Bazley's projection for a perturbed oscillator in three dimensions

(a) A particle in three dimensions has H = −∇² + V with V = V₀ + P, V₀ = 4r² and P = 6r⁴/5 (ħ²/2m = 1). E₀ is its lowest energy with angular momentum ℓ = 2. Bound E₀ from below using only matrix elements of 1/P.
(b) As in (a), with ℓ = 3.

Bounds are rounded outwards (lower ones down, upper ones up). Gaps and percentages come from the rounded numbers as printed.

(a) Writing ψ = r²Yf(r), with Y a spherical harmonic, makes f a radial function in 7 dimensions, with ∇²f = f″ + 6f′/r and weight r⁶.

With V₀ alone the levels are eₙ = 2(4n + 7), so E₀ ≥ 14. As P > 0, Cauchy–Schwarz gives P ≥ Σ|φᵢ⟩(M⁻¹)ᵢⱼ⟨φⱼ| over the first few eigenfunctions, with Mᵢⱼ = (φᵢ, φⱼ/P). This leaves all other levels unmoved. Here 1/P = 5/(6r⁴). In units of ‖φ₀‖², integrals are averages over e^(−2r²), with ⟨rⁿ⁺²⟩/⟨rⁿ⟩ = (n + 7)/4.

Start with φ₀ = e^(−r²):
  M₀₀ = ⟨5/(6r⁴)⟩ = 8/9
The lowest level moves to 14 + 9/8 = 121/8, which is under e₁ = 22 and so bounds E₀.

Add φ₁ = (1 − 4r²/7)e^(−r²), of energy 22 and squared norm 2/7:
  M₀₁ = ⟨5/(6r⁴) − 10/(21r²)⟩ = 8/9 − 8/21 = 32/63
  M₁₁ = ⟨5/(6r⁴) − 20/(21r²) + 40/147⟩ = 8/9 − 16/21 + 40/147 = 176/441
On this span the operator is diag(e) + M⁻¹diag(‖φ‖²) = [[145/8, −3/2], [−21/4, 197/8]]. Its characteristic equation 64E² − 2736E + 28061 = 0 has no root below 17.08, which is under e₂ = 30 and so bounds E₀.

Upper bound. Take f = (1 + r²)φ with φ = e^(−11r²/6). Averaging over the normalized φ², ⟨rⁿ⁺²⟩/⟨rⁿ⟩ = 3(n + 7)/22, so ⟨r²⟩ = 21/22, ⟨r⁴⟩ = 567/484, ⟨r⁶⟩ = 1701/968 and ⟨r⁸⟩ = 66339/21296. Then
  norm = ⟨r⁴ + 2r² + 1⟩ = 567/484 + 21/11 + 1 = 1975/484
  kinetic = ⟨121r⁶/9 + 110r⁴/9 + 25r²/9⟩ = 189/8 + 315/22 + 175/66 = 10717/264
  potential = ⟨6r⁸/5 + 32r⁶/5 + 46r⁴/5 + 4r²⟩ = 199017/53240 + 6804/605 + 13041/1210 + 42/11 = 1574853/53240
and E₀ ≤ (10717/264 + 1574853/53240)/(1975/484) < 17.198.

So 17.080 ≤ E₀ ≤ 17.198, a gap of 3.7% of the shift that P causes (3.18). Numerically (uncertified) E₀ ≈ 17.1826. On the same scale the lower bounds 14.000, 15.125 and 17.080 miss it by 100%, 65% and 3.2%, and the upper by 0.48%.

(b) Writing ψ = r³Yf(r), with Y a spherical harmonic, makes f a radial function in 9 dimensions, with ∇²f = f″ + 8f′/r and weight r⁸.

With V₀ alone the levels are eₙ = 2(4n + 9), so E₀ ≥ 18. Here 1/P = 5/(6r⁴). In units of ‖φ₀‖², integrals are averages over e^(−2r²), with ⟨rⁿ⁺²⟩/⟨rⁿ⟩ = (n + 9)/4.

Start with φ₀ = e^(−r²):
  M₀₀ = ⟨5/(6r⁴)⟩ = 8/21
The lowest level moves to 18 + 21/8 = 165/8, which is under e₁ = 26 and so bounds E₀.

Add φ₁ = (1 − 4r²/9)e^(−r²), of energy 26 and squared norm 2/9:
  M₀₁ = ⟨5/(6r⁴) − 10/(27r²)⟩ = 8/21 − 40/189 = 32/189
  M₁₁ = ⟨5/(6r⁴) − 20/(27r²) + 40/243⟩ = 8/21 − 80/189 + 40/243 = 208/1701
On this span the operator is diag(e) + M⁻¹diag(‖φ‖²) = [[993/40, −21/10], [−189/20, 1229/40]]. Its characteristic equation 320E² − 17776E + 237729 = 0 has no root below 22.43, which is under e₂ = 34 and so bounds E₀.

Upper bound. Take f = φ = e^(−3r²/2). Averaging over the normalized φ², ⟨rⁿ⁺²⟩/⟨rⁿ⟩ = (n + 9)/6, so ⟨r²⟩ = 3/2 and ⟨r⁴⟩ = 11/4. Then
  norm = 1
  kinetic = ⟨9r²⟩ = 27/2
  potential = ⟨6r⁴/5 + 4r²⟩ = 33/10 + 6 = 93/10
and E₀ ≤ (27/2 + 93/10) = 114/5 = 22.8.

So 22.43 ≤ E₀ ≤ 22.80, a gap of 7.8% of the shift that P causes (4.75). Numerically (uncertified) E₀ ≈ 22.752. On the same scale the lower bounds 18.00, 20.62 and 22.43 miss it by 100%, 45% and 6.8%, and the upper by 1.0%.